# A lower bound from separate bonds, with squares for the couplings between them: 4 electrons in 5 orbitals of vinyllithium

Vinyllithium (C₂H₃Li, SMILES [Li]C=C, with its heavy atoms numbered from the left). Bond lengths in Å: C2–C3 1.33; C2–H4 1.09. We keep 4 electrons in 5 atom-centred combinations of RHF/6-31G orbitals, and freeze the other 14. They are 1 = sp(C2→H4), 2 = s(H4), 3 = p(C2), 4 = p(C3), 5 = p(Li). Only the Coulomb integrals (pp|qq) and the larger exchange integrals (pq|pq) are kept, and the mean field of the others is included in h.

H = Σ h_pq E_pq + ½ Σ (pq|rs) (E_pq E_rs − δ_qr E_ps), where E_pq = a†_p↑ a_q↑ + a†_p↓ a_q↓. It is defined by these rounded integrals, in units of 10 millihartree, with h_pq = h_qp and (pq|rs) = (qp|rs) = (rs|pq). Any others are zero.
h11 = −170, h22 = −137, h33 = −154, h44 = −121, h55 = −59, h12 = −42, h34 = −15, h35 = −6, h45 = −2
(11|11) = 80, (11|22) = 49, (11|33) = 62, (11|44) = 32, (11|55) = 18, (22|22) = 82, (22|33) = 38, (22|44) = 24, (22|55) = 15, (33|33) = 62, (33|44) = 33, (33|55) = 19, (44|44) = 60, (44|55) = 16, (55|55) = 22
(13|13) = 7

Proved bounds are rounded outwards, the gaps between them come from the printed numbers, and a number after “at most” is rounded up. Means, estimates and other approximate numbers below are rounded one at a time, so a list of them can miss its exact total in the last digit, and one that shows as zero may just be small. The bounds and gains that are used to compare choices come from unrounded coefficients, so a proof with rounded ones can differ from them. Choices that are combined are tuned again together, so their gains do not simply add.

The aim is to bound the lowest energy E of 4 electrons from below, while solving nothing larger than two orbitals. Write E12 for E_pq with p = 1 and q = 2, n1 = E11, T12 = E12 + E21, d1 = n1 (n1 − 1)/2 for double occupation, and |X|² = X†X.

An exchange integral K = (pq|pq) contributes −½ K n_p n_q − 2K S_p·S_q + K P_pq to H, where S_p is the spin in orbital p and P_pq = (E_pq² + E_qp²)/2 moves a pair. Between fragments, count its first term as part of the Coulomb repulsion.

## Choosing the fragments

Keep together pairs of orbitals that form bonds in the Hartree–Fock state, and give each fragment the number of electrons that it has there, rounded:
A: orbitals 1 and 2, joined by h12 = −42, with two electrons
B: orbitals 3 and 4, joined by h34 = −15, with two electrons
C: orbital 5, with no electrons
Solving each bond in the mean field of the rest gives occupations near m = (1.1, 0.9, 0.9, 1.1, 0). The potential that these put on each orbital from the other fragments is (87.85, 60.6, 98.55, 56.8, 68). Measure each fragment's excess of electrons Q, and each bond's dipole D, from them:
QA = n1 + n2 − 2, QB = n3 + n4 − 2, QC = n5
DA = (n1 − n2)/2 − 0.1, DB = (n3 − n4)/2 + 0.1

Then, with the mean field's double counting as the constant,
H = −151.175 + HA + HB + HC + W − 6 T35 − 2 T45 − 14 S1·S3 + 7 P13
HA = −82.15 n1 − 76.4 n2 + 80 d1 + 82 d2 + 49 n1 n2 − 42 T12
HB = −55.45 n3 − 64.2 n4 + 62 d3 + 60 d4 + 33 n3 n4 − 15 T34
HC = 9 n5 + 22 d5
W = 38.125 QA QB + 16.5 QA QC + 20.25 QA DB + 17.5 QB QC + 14.25 QB DA + 3 QC DA + 3 QC DB + 12.5 DA DB

## A trial state

Each bond's lowest singlet comes from a 3 × 3 matrix. With the electrons created in the order of their orbitals, up before down, the fragments' states are close to
φA = 44|20⟩ + 50|↑↓⟩ − 50|↓↑⟩ + 39|02⟩, with ⟨HA⟩ ≈ −179.24 and ⟨DA²⟩ ≈ 0.41
φB = 26|20⟩ + 50|↑↓⟩ − 50|↓↑⟩ + 39|02⟩, with ⟨HB⟩ ≈ −106.34 and ⟨DB²⟩ ≈ 0.29
φC = |0⟩, with ⟨HC⟩ ≈ 0.00
From the unrounded means, their product Φ has an energy of about −436.75. Mixing in a little of what the couplings do to it, in amounts that are tuned numerically with the whole of H, gives
ψ = (1 − 0.08 DA DB + 0.2 E53 + 0.1 E54) Φ
and summing exactly over its determinants shows that E ≤ −439.16.

## A first bound

Each T lies between −2 and 2, so the hops between fragments contribute at least −16. Each P_pq − 2 S_p·S_q is at least −1, as its two parts act on different occupations, so the exchange contributes at least −7. W has only cross terms, and since 2xy ≥ −x² − y², it becomes a sum of squares once enough of each Q² and D² is added. What is added is subtracted from that fragment's Hamiltonian. The amounts are tuned numerically. A Q² costs nothing so long as the fragment still prefers its own number of electrons, but a D² costs its mean value, so the tuning keeps those small.

Completing squares exactly, with the last Q eliminated, confirms that
W + 47.3 QA² + 29 QB² + 5 QC² + 9.6 DA² + 11.5 DB² ≥ 0.
Subtract from each fragment's Hamiltonian all the terms that were added for it to complete squares, and also μQ, with μ = 4, which changes nothing as the Q add up to zero. Its lowest levels with each number of electrons, rounded down, are then these.

| fragment | 0 | 1 | 2 | 3 | 4 |
| --- | --- | --- | --- | --- | --- |
| A | −181.30 | −167.12 | −183.30 | −154.73 | −156.40 |
| B | −108.12 | −103.16 | −110.15 | −104.05 | −109.42 |
| C | 0.00 | 0.00 | 12.00 | none | none |

Adding the lowest of each gives E ≥ −151.175 − 16 − 7 − 183.3 − 110.15 = −467.625.

The lower bound is at most 28.47 below the upper bound. Evaluating each nonnegative part in ψ shows where that slack lies.

| part | slack |
| --- | --- |
| the bound on the hops | 11.96 |
| the bound on the exchange | 7.00 |
| the quadratic form | 8.32 |
| fragment A, above its lowest level | 0.20 |
| fragment B, above its lowest level | 0.99 |
| fragment C, above its lowest level | 0.00 |

## What to improve

The couplings lower the energy from Φ to ψ by only about 2.41, as they act at second order, while this bound pays for them at first order. The cure is to use squares whose large part gives zero on Φ.

For the hops, it may help to use each bond's bonding and antibonding orbitals, which are nearly full and nearly empty unless the bond is stretched. Name them after the bond, with a star for antibonding. Before normalizing, simple ones are
A = (1, 1) and A* = (1, −1) on orbitals 1 and 2, with ⟨nA*⟩ ≈ 0.02 in φA
B = (1, 1) and B* = (1, −1) on orbitals 3 and 4, with ⟨nB*⟩ ≈ 0.10 in φB
Between the normalized orbitals, the hops are
−(8/√2) T(B, 5) − (4/√2) T(B*, 5)

With the best coefficients, better squares would gain this much (computed, not proved).

| better squares for | gain |
| --- | --- |
| the hops as they stand | 10.52 |
| the hops in terms of bonding and antibonding orbitals | 9.86 |
| the exchange | 5.31 |
| the dipoles | 7.12 |

Combined with the exchange and the dipoles, the two ways of treating the hops would gain about 26.06 and 25.16 in all, when tuned together. Treat the hops as they stand, the exchange and the dipoles.

Besides rounding, two things can make a proof fall short: its tuning leaves safety margins, and it doesn't split a coupling between two fragments if either unrounded part would be under a fifth of it.

## Squares for the charge transfer

Let [Q > 0] and [Q < 0] project on too many and too few electrons in the fragment of orbital p. Removing an electron from p either starts from Q > 0 or ends at Q < 0, so, summing over spin,
|α a_p [Q > 0] + τ a_q|²/α + |α′ a_p† [Q < 0] − τ a_q†|²/α′ = τ T_pq + α n_p [Q > 0] + (τ²/α) n_q + α′ (2 − n_p) [Q < 0] + (τ²/α′)(2 − n_q).
The terms with α and α′ act only on ionized fragments, whose levels have room to come down. A hop's coefficient can be split into a part τ for each of its ends, to use the room in both fragments. With tuned values, and rounding up,
−6 T35 + 13.3 n5 [QC > 0] + 2.71 n3 ≥ 0
−2 T45 + 5.4 n5 [QC > 0] + 0.75 n4 ≥ 0

## Squares for the exchange

The spin S_p of one orbital in a bond turns the bond's singlet into its triplet. So does the anti-Hermitian spin current S_pq − S_qp, where S_pq = ½ a_p† σ a_q with σ the Pauli matrices. A combination Y of the two annihilates the singlet if, apart from its sign, the current's coefficient is the covalent amplitude divided by the sum of the ionic ones. Rounding that gives
Y1 = S1 − 0.6(S12 − S21)

For a spin S_r in another fragment, summing over components, |α Y_p + ½ τ S_r|²/α = τ S_p·S_r + α |Y_p|² + (τ²/4α) S_r², and α can grow until an excited level of p's fragment comes down to its ground state. With tuned values, and rounding up,
−14 S1·S3 + 45|Y1|² + 1.09 S3² ≥ 0

Removing a pair from orbital p, with b_p = a_p↓ a_p↑, either starts from Q > 0 in its fragment or ends at Q < −1. With brackets for the projectors on these, and e_p = 1 − n_p + d_p for an empty orbital, the squares |α b_p [Q > 0] + τ b_q|²/α + |α′ b_p† [Q < −1] + τ b_q†|²/α′ give, after rounding up,
7 P13 + 74 d1 [QA > 0] + 0.67 d3 + 47 e1 [QA < −1] + 1.05 e3 ≥ 0

## Squares for the dispersion

Give half of each product of two dipoles to each of its bonds. The terms of W with a dipole are then Σ D V, where the fields are
VA = 14.25 QB + 3 QC + 6.25 DB
VB = 20.25 QA + 3 QC + 6.25 DA
D doesn't vanish on a bond's state φ, but the anti-Hermitian current E_pq − E_qp excites φ in nearly the same way. So R = D + y (E_pq − E_qp) nearly annihilates it, when y minimizes the length of Rφ:
RA = DA − 0.41(E12 − E21), with ⟨|RA|²⟩ ≈ 0.003 in φA
RB = DB − 0.32(E34 − E43), with ⟨|RB|²⟩ ≈ 0.003 in φB
The current drops out of the cross term of the square w |R + V/2w|² = w |R|² + D V + V²/4w, because it commutes with V. That replaces D V by −V²/4w, a polarization energy, and subtracts w |R|² from the bond's Hamiltonian. So w can grow until that brings one of the bond's other levels down to φ. Tuning all the coefficients together gives w = 33.8 for A and w = 28.6 for B. What is left of W is its terms with two Q, which we call W′.

## The improved bound

Completing squares exactly, with the last Q eliminated, confirms that
W′ − VA²/135.2 − VB²/114.4 + 27.5 QA² + 21.3 QB² + 0.8 DA² + 0.7 DB² ≥ 0.
Subtract from each fragment's Hamiltonian all the terms that were added for it to complete squares, and also μQ, with μ = −10, which changes nothing as the Q add up to zero. Its lowest levels with each number of electrons, rounded down, are then these.

| fragment | 0 | 1 | 2 | 3 | 4 |
| --- | --- | --- | --- | --- | --- |
| A | −177.35 | −178.58 | −179.74 | −179.04 | −123.45 |
| B | −106.55 | −110.22 | −110.76 | −86.31 | −58.39 |
| C | 0.00 | 0.30 | 22.60 | none | none |

Adding the lowest of each gives E ≥ −151.175 − 179.74 − 110.76 = −441.675.

The lower bound is at most 2.52 below the upper bound. Evaluating each nonnegative part in ψ shows where that slack lies.

| part | slack |
| --- | --- |
| the squares for T35 | 0.34 |
| the squares for T45 | 0.14 |
| the squares for S1·S3 | 0.55 |
| the squares for P13 | 0.31 |
| the square with RA | 0.23 |
| the square with RB | 0.19 |
| the quadratic form | 0.52 |
| fragment A, above its lowest level | 0.11 |
| fragment B, above its lowest level | 0.10 |
| fragment C, above its lowest level | 0.02 |
| rounding of the total and of the rows above | 0.01 |

## Result

So, rounding outwards, −441.68 ≤ E ≤ −439.16 is proved for this Hamiltonian. The window is 2.52 wide (about 25 millihartree). Diagonalizing in floating point gives E ≈ −439.48, which isn't part of the proof.

# The same method for 4 electrons in 5 orbitals of vinyllithium with its C2–H4 bond stretched to 1.25 Å

Vinyllithium (C₂H₃Li, SMILES [Li]C=C, with its heavy atoms numbered from the left), with its C2–H4 bond stretched from 1.09 to 1.25 Å. Bond lengths in Å: C2–C3 1.33. We keep 4 electrons in 5 atom-centred combinations of RHF/6-31G orbitals, and freeze the other 14. They are 1 = sp(C2→H4), 2 = s(H4), 3 = p(C2), 4 = p(C3), 5 = p(Li). Only the Coulomb integrals (pp|qq) and the larger exchange integrals (pq|pq) are kept, and the mean field of the others is included in h.

H = Σ h_pq E_pq + ½ Σ (pq|rs) (E_pq E_rs − δ_qr E_ps), where E_pq = a†_p↑ a_q↑ + a†_p↓ a_q↓. It is defined by these rounded integrals, in units of 10 millihartree, with h_pq = h_qp and (pq|rs) = (qp|rs) = (rs|pq). Any others are zero.
h11 = −164, h22 = −134, h33 = −149, h44 = −120, h55 = −59, h12 = −33, h34 = −15, h35 = −6, h45 = −2
(11|11) = 77, (11|22) = 45, (11|33) = 60, (11|44) = 32, (11|55) = 18, (22|22) = 78, (22|33) = 35, (22|44) = 23, (22|55) = 14, (33|33) = 62, (33|44) = 33, (33|55) = 19, (44|44) = 60, (44|55) = 16, (55|55) = 22
(13|13) = 6

The aim is to bound the lowest energy E of 4 electrons from below, while solving nothing larger than two orbitals.

## Choosing the fragments

Keep together pairs of orbitals that form bonds in the Hartree–Fock state, and give each fragment the number of electrons that it has there, rounded:
A: orbitals 1 and 2, joined by h12 = −33, with two electrons
B: orbitals 3 and 4, joined by h34 = −15, with two electrons
C: orbital 5, with no electrons
Solving each bond in the mean field of the rest gives occupations near m = (1, 1, 0.9, 1.1, 0). The potential that these put on each orbital from the other fragments is (86.5, 56.8, 92, 55, 66.7). Measure each fragment's excess of electrons Q, and each bond's dipole D, from them:
QA = n1 + n2 − 2, QB = n3 + n4 − 2, QC = n5
DA = (n1 − n2)/2, DB = (n3 − n4)/2 + 0.1

Then, with the mean field's double counting as the constant,
H = −143.3 + HA + HB + HC + W − 6 T35 − 2 T45 − 12 S1·S3 + 6 P13
HA = −77.5 n1 − 77.2 n2 + 77 d1 + 78 d2 + 45 n1 n2 − 33 T12
HB = −57 n3 − 65 n4 + 62 d3 + 60 d4 + 33 n3 n4 − 15 T34
HC = 7.7 n5 + 22 d5
W = 36.75 QA QB + 16 QA QC + 18.5 QA DB + 17.5 QB QC + 15.5 QB DA + 4 QC DA + 3 QC DB + 13 DA DB

## A trial state

Each bond's lowest singlet comes from a 3 × 3 matrix. With the electrons created in the order of their orbitals, up before down, the fragments' states are close to
φA = 40|20⟩ + 50|↑↓⟩ − 50|↓↑⟩ + 39|02⟩, with ⟨HA⟩ ≈ −161.42 and ⟨DA²⟩ ≈ 0.38
φB = 26|20⟩ + 50|↑↓⟩ − 50|↓↑⟩ + 39|02⟩, with ⟨HB⟩ ≈ −108.60 and ⟨DB²⟩ ≈ 0.29
φC = |0⟩, with ⟨HC⟩ ≈ 0.00
From the unrounded means, their product Φ has an energy of about −413.33. Mixing in a little of what the couplings do to it, in amounts that are tuned numerically with the whole of H, gives
ψ = (1 − 0.09 DA DB + 0.2 E53 + 0.1 E54) Φ
and summing exactly over its determinants shows that E ≤ −415.81.

## A first bound

Each T lies between −2 and 2, so the hops between fragments contribute at least −16. Each P_pq − 2 S_p·S_q is at least −1, as its two parts act on different occupations, so the exchange contributes at least −6.

Completing squares exactly, with the last Q eliminated, confirms that
W + 42.3 QA² + 29 QB² + 4.8 QC² + 10.4 DA² + 11.5 DB² ≥ 0.
Subtract from each fragment's Hamiltonian all the terms that were added for it to complete squares, and also μQ, with μ = 2, which changes nothing as the Q add up to zero. Its lowest levels with each number of electrons, rounded down, are then these.

| fragment | 0 | 1 | 2 | 3 | 4 |
| --- | --- | --- | --- | --- | --- |
| A | −165.20 | −153.26 | −165.58 | −144.46 | −147.60 |
| B | −112.12 | −106.26 | −112.40 | −105.48 | −110.12 |
| C | 0.00 | 0.90 | 14.20 | none | none |

Adding the lowest of each gives E ≥ −143.3 − 16 − 6 − 165.58 − 112.4 = −443.28.

The lower bound is at most 27.47 below the upper bound.

| part | slack |
| --- | --- |
| the bound on the hops | 11.97 |
| the bound on the exchange | 6.00 |
| the quadratic form | 8.29 |
| fragment A, above its lowest level | 0.23 |
| fragment B, above its lowest level | 0.92 |
| fragment C, above its lowest level | 0.07 |
| rounding of the total and of the rows above | −0.01 |

## What to improve

The couplings lower the energy from Φ to ψ by only about 2.48, as they act at second order, while this bound pays for them at first order.

For the hops, it may help to use each bond's bonding and antibonding orbitals, which are nearly full and nearly empty unless the bond is stretched. Before normalizing, simple ones are
A = (1, 1) and A* = (1, −1) on orbitals 1 and 2, with ⟨nA*⟩ ≈ 0.03 in φA
B = (1, 1) and B* = (1, −1) on orbitals 3 and 4, with ⟨nB*⟩ ≈ 0.10 in φB
Between the normalized orbitals, the hops are
−(8/√2) T(B, 5) − (4/√2) T(B*, 5)

With the best coefficients, better squares would gain this much (computed, not proved).

| better squares for | gain |
| --- | --- |
| the hops as they stand | 10.45 |
| the hops in terms of bonding and antibonding orbitals | 9.86 |
| the exchange | 4.36 |
| the dipoles | 7.42 |

Combined with the exchange and the dipoles, the two ways of treating the hops would gain about 25.37 and 24.54 in all, when tuned together. Treat the hops as they stand, the exchange and the dipoles.

## Squares for the charge transfer

With tuned values, and rounding up,
−6 T35 + 13.5 n5 [QC > 0] + 2.67 n3 ≥ 0
−2 T45 + 5.3 n5 [QC > 0] + 0.76 n4 ≥ 0

## Squares for the exchange

The spin S_p of one orbital in a bond turns the bond's singlet into its triplet. So does the anti-Hermitian spin current S_pq − S_qp, where S_pq = ½ a_p† σ a_q with σ the Pauli matrices. A combination Y of the two annihilates the singlet if, apart from its sign, the current's coefficient is the covalent amplitude divided by the sum of the ionic ones. Rounding that gives
Y1 = S1 − 0.63(S12 − S21)

With tuned values, and rounding up,
−12 S1·S3 + 28|Y1|² + 1.29 S3² ≥ 0

Removing a pair from orbital p, with b_p = a_p↓ a_p↑, either starts from Q > 0 in its fragment or ends at Q < −1. With brackets for the projectors on these, and e_p = 1 − n_p + d_p for an empty orbital, the squares |α b_p [Q > 0] + τ b_q|²/α + |α′ b_p† [Q < −1] + τ b_q†|²/α′ give
6 P13 + 57 d1 [QA > 0] + 0.64 d3 + 39 e1 [QA < −1] + 0.93 e3 ≥ 0

## Squares for the dispersion

The terms of W with a dipole are then Σ D V, where the fields are
VA = 15.5 QB + 4 QC + 6.5 DB
VB = 18.5 QA + 3 QC + 6.5 DA
D doesn't vanish on a bond's state φ, but the anti-Hermitian current E_pq − E_qp excites φ in nearly the same way. So R = D + y (E_pq − E_qp) nearly annihilates it, when y minimizes the length of Rφ:
RA = DA − 0.39(E12 − E21), with ⟨|RA|²⟩ ≈ 0.000 in φA
RB = DB − 0.32(E34 − E43), with ⟨|RB|²⟩ ≈ 0.003 in φB
Tuning all the coefficients together gives w = 42 for A and w = 30.9 for B.

## The improved bound

Completing squares exactly, with the last Q eliminated, confirms that
W′ − VA²/168 − VB²/123.6 + 24.3 QA² + 20.9 QB² + 0.8 DA² + 0.6 DB² ≥ 0.
Subtract from each fragment's Hamiltonian all the terms that were added for it to complete squares, and also μQ, with μ = −11.5, which changes nothing as the Q add up to zero. Its lowest levels with each number of electrons, rounded down, are then these.

| fragment | 0 | 1 | 2 | 3 | 4 |
| --- | --- | --- | --- | --- | --- |
| A | −159.20 | −160.25 | −161.75 | −160.73 | −105.60 |
| B | −107.85 | −112.54 | −113.02 | −87.93 | −58.42 |
| C | 0.00 | 0.40 | 22.80 | none | none |

Adding the lowest of each gives E ≥ −143.3 − 161.75 − 113.02 = −418.07.

The lower bound is at most 2.26 below the upper bound.

| part | slack |
| --- | --- |
| the squares for T35 | 0.32 |
| the squares for T45 | 0.15 |
| the squares for S1·S3 | 0.65 |
| the squares for P13 | 0.28 |
| the square with RA | 0.07 |
| the square with RB | 0.19 |
| the quadratic form | 0.47 |
| fragment A, above its lowest level | 0.03 |
| fragment B, above its lowest level | 0.07 |
| fragment C, above its lowest level | 0.03 |

## Result

So −418.07 ≤ E ≤ −415.81 is proved for this Hamiltonian. The window is 2.26 wide (about 23 millihartree). Diagonalizing in floating point gives E ≈ −416.14, which isn't part of the proof.

# The same method for 4 electrons in 5 orbitals of vinyllithium with its C2–H4 bond stretched to 2.00 Å

Vinyllithium (C₂H₃Li, SMILES [Li]C=C, with its heavy atoms numbered from the left), with its C2–H4 bond stretched from 1.09 to 2.00 Å. Bond lengths in Å: C2–C3 1.33. We keep 4 electrons in 5 atom-centred combinations of RHF/6-31G orbitals, and freeze the other 14. They are 1 = sp(C2→H4), 2 = s(H4), 3 = p(C2), 4 = p(C3), 5 = p(Li). Only the Coulomb integrals (pp|qq) and the larger exchange integrals (pq|pq) are kept, and the mean field of the others is included in h.

H = Σ h_pq E_pq + ½ Σ (pq|rs) (E_pq E_rs − δ_qr E_ps), where E_pq = a†_p↑ a_q↑ + a†_p↓ a_q↓. It is defined by these rounded integrals, in units of 10 millihartree, with h_pq = h_qp and (pq|rs) = (qp|rs) = (rs|pq). Any others are zero.
h11 = −137, h22 = −113, h33 = −132, h44 = −116, h55 = −57, h12 = −13, h34 = −15, h35 = −6, h45 = −2
(11|11) = 63, (11|22) = 31, (11|33) = 56, (11|44) = 31, (11|55) = 18, (22|22) = 62, (22|33) = 25, (22|44) = 19, (22|55) = 13, (33|33) = 63, (33|44) = 33, (33|55) = 19, (44|44) = 60, (44|55) = 16, (55|55) = 22
(13|13) = 4

The aim is to bound the lowest energy E of 4 electrons from below, while solving nothing larger than two orbitals.

## Choosing the fragments

Keep together pairs of orbitals that form bonds in the Hartree–Fock state, and give each fragment the number of electrons that it has there, rounded:
A: orbitals 1 and 2, joined by h12 = −13, with two electrons
B: orbitals 3 and 4, joined by h34 = −15, with two electrons
C: orbital 5, with no electrons
Solving each bond in the mean field of the rest gives occupations near m = (0.8, 1.2, 0.9, 1.1, 0). The potential that these put on each orbital from the other fragments is (82.7, 43.4, 73.2, 47.6, 64.7). Measure each fragment's excess of electrons Q, and each bond's dipole D, from them:
QA = n1 + n2 − 2, QB = n3 + n4 − 2, QC = n5
DA = (n1 − n2)/2 + 0.2, DB = (n3 − n4)/2 + 0.1

Then, with the mean field's double counting as the constant,
H = −118.24 + HA + HB + HC + W − 6 T35 − 2 T45 − 8 S1·S3 + 4 P13
HA = −54.3 n1 − 69.6 n2 + 63 d1 + 62 d2 + 31 n1 n2 − 13 T12
HB = −58.8 n3 − 68.4 n4 + 63 d3 + 60 d4 + 33 n3 n4 − 15 T34
HC = 7.7 n5 + 22 d5
W = 32.25 QA QB + 15.5 QA QC + 14.5 QA DB + 17.5 QB QC + 20.5 QB DA + 5 QC DA + 3 QC DB + 17 DA DB

## A trial state

Each bond's lowest singlet comes from a 3 × 3 matrix. With the electrons created in the order of their orbitals, up before down, the fragments' states are close to
φA = 21|20⟩ + 50|↑↓⟩ − 50|↓↑⟩ + 40|02⟩, with ⟨HA⟩ ≈ −108.89 and ⟨DA²⟩ ≈ 0.26
φB = 25|20⟩ + 50|↑↓⟩ − 50|↓↑⟩ + 41|02⟩, with ⟨HB⟩ ≈ −113.91 and ⟨DB²⟩ ≈ 0.30
φC = |0⟩, with ⟨HC⟩ ≈ 0.00
From the unrounded means, their product Φ has an energy of about −341.07. Mixing in a little of what the couplings do to it, in amounts that are tuned numerically with the whole of H, gives
ψ = (1 − 0.14 DA DB + 0.19 E53 + 0.09 E54) Φ
and summing exactly over its determinants shows that E ≤ −343.44.

## A first bound

Each T lies between −2 and 2, so the hops between fragments contribute at least −16. Each P_pq − 2 S_p·S_q is at least −1, as its two parts act on different occupations, so the exchange contributes at least −4.

Completing squares exactly, with the last Q eliminated, confirms that
W + 28 QA² + 29.3 QB² + 7.2 QC² + 16.2 DA² + 13.3 DB² ≥ 0.
Subtract from each fragment's Hamiltonian all the terms that were added for it to complete squares, and also μQ, with μ = 0, which changes nothing as the Q add up to zero. Its lowest levels with each number of electrons, rounded down, are then these.

| fragment | 0 | 1 | 2 | 3 | 4 |
| --- | --- | --- | --- | --- | --- |
| A | −112.65 | −108.38 | −113.90 | −107.95 | −111.45 |
| B | −117.34 | −111.76 | −118.38 | −111.86 | −116.74 |
| C | 0.00 | 0.50 | 8.60 | none | none |

Adding the lowest of each gives E ≥ −118.24 − 16 − 4 − 113.9 − 118.38 = −370.52.

The lower bound is at most 27.08 below the upper bound.

| part | slack |
| --- | --- |
| the bound on the hops | 12.25 |
| the bound on the exchange | 4.00 |
| the quadratic form | 9.02 |
| fragment A, above its lowest level | 0.78 |
| fragment B, above its lowest level | 0.99 |
| fragment C, above its lowest level | 0.03 |
| rounding of the total and of the rows above | 0.01 |

## What to improve

The couplings lower the energy from Φ to ψ by only about 2.37, as they act at second order, while this bound pays for them at first order.

For the hops, it may help to use each bond's bonding and antibonding orbitals, which are nearly full and nearly empty unless the bond is stretched. Before normalizing, simple ones are
A = (3, 4) and A* = (4, −3) on orbitals 1 and 2, with ⟨nA*⟩ ≈ 0.12 in φA
B = (3, 4) and B* = (4, −3) on orbitals 3 and 4, with ⟨nB*⟩ ≈ 0.09 in φB
Between the normalized orbitals, the hops are
−5.2 T(B, 5) − 3.6 T(B*, 5)

With the best coefficients, better squares would gain this much (computed, not proved).

| better squares for | gain |
| --- | --- |
| the hops as they stand | 10.69 |
| the hops in terms of bonding and antibonding orbitals | 10.67 |
| the exchange | 1.90 |
| the dipoles | 8.16 |

Combined with the exchange and the dipoles, the two ways of treating the hops would gain about 23.70 and 23.26 in all, when tuned together. Treat the hops as they stand, the exchange and the dipoles.

## Squares for the charge transfer

With tuned values, and rounding up,
−6 T35 + 12.1 n5 [QC > 0] + 2.98 n3 ≥ 0
−2 T45 + 5.1 n5 [QC > 0] + 0.79 n4 ≥ 0

## Squares for the exchange

The spin S_p of one orbital in a bond turns the bond's singlet into its triplet. So does the anti-Hermitian spin current S_pq − S_qp, where S_pq = ½ a_p† σ a_q with σ the Pauli matrices. A combination Y of the two annihilates the singlet if, apart from its sign, the current's coefficient is the covalent amplitude divided by the sum of the ionic ones. Rounding that gives
Y1 = S1 − 0.82(S12 − S21)
Y3 = S3 − 0.76(S34 − S43)

With tuned values, and rounding up,
−3 S1·S3 + 5.5|Y1|² + 0.41 S3² ≥ 0
−5 S1·S3 + 8.9|Y3|² + 0.71 S1² ≥ 0

Removing a pair from orbital p, with b_p = a_p↓ a_p↑, either starts from Q > 0 in its fragment or ends at Q < −1. With brackets for the projectors on these, and e_p = 1 − n_p + d_p for an empty orbital, the squares |α b_p [Q > 0] + τ b_q|²/α + |α′ b_p† [Q < −1] + τ b_q†|²/α′ give
2 P13 + 26 d1 [QA > 0] + 0.16 d3 + 7.6 e1 [QA < −1] + 0.53 e3 ≥ 0
2 P13 + 25 d3 [QB > 0] + 0.16 d1 + 6.7 e3 [QB < −1] + 0.6 e1 ≥ 0

## Squares for the dispersion

The terms of W with a dipole are then Σ D V, where the fields are
VA = 20.5 QB + 5 QC + 8.5 DB
VB = 14.5 QA + 3 QC + 8.5 DA
D doesn't vanish on a bond's state φ, but the anti-Hermitian current E_pq − E_qp excites φ in nearly the same way. So R = D + y (E_pq − E_qp) nearly annihilates it, when y minimizes the length of Rφ:
RA = DA − 0.29(E12 − E21), with ⟨|RA|²⟩ ≈ 0.009 in φA
RB = DB − 0.32(E34 − E43), with ⟨|RB|²⟩ ≈ 0.006 in φB
Tuning all the coefficients together gives w = 28.9 for A and w = 25.3 for B.

## The improved bound

Completing squares exactly, with the last Q eliminated, confirms that
W′ − VA²/115.6 − VB²/101.2 + 19.8 QA² + 22.4 QB² + 1.6 DA² + 1.7 DB² ≥ 0.
Subtract from each fragment's Hamiltonian all the terms that were added for it to complete squares, and also μQ, with μ = −10, which changes nothing as the Q add up to zero. Its lowest levels with each number of electrons, rounded down, are then these.

| fragment | 0 | 1 | 2 | 3 | 4 |
| --- | --- | --- | --- | --- | --- |
| A | −108.62 | −109.76 | −110.23 | −109.40 | −85.38 |
| B | −117.10 | −117.99 | −118.45 | −117.73 | −101.97 |
| C | 0.00 | 0.50 | 23.00 | none | none |

Adding the lowest of each gives E ≥ −118.24 − 110.23 − 118.45 = −346.92.

The lower bound is at most 3.48 below the upper bound.

| part | slack |
| --- | --- |
| the squares for T35 | 0.52 |
| the squares for T45 | 0.19 |
| the squares for S1·S3 | 0.67 |
| the squares for P13 | 0.30 |
| the square with RA | 0.42 |
| the square with RB | 0.24 |
| the quadratic form | 0.72 |
| fragment A, above its lowest level | 0.14 |
| fragment B, above its lowest level | 0.25 |
| fragment C, above its lowest level | 0.03 |

## Result

So −346.92 ≤ E ≤ −343.44 is proved for this Hamiltonian. The window is 3.48 wide (about 35 millihartree). Diagonalizing in floating point gives E ≈ −343.77, which isn't part of the proof.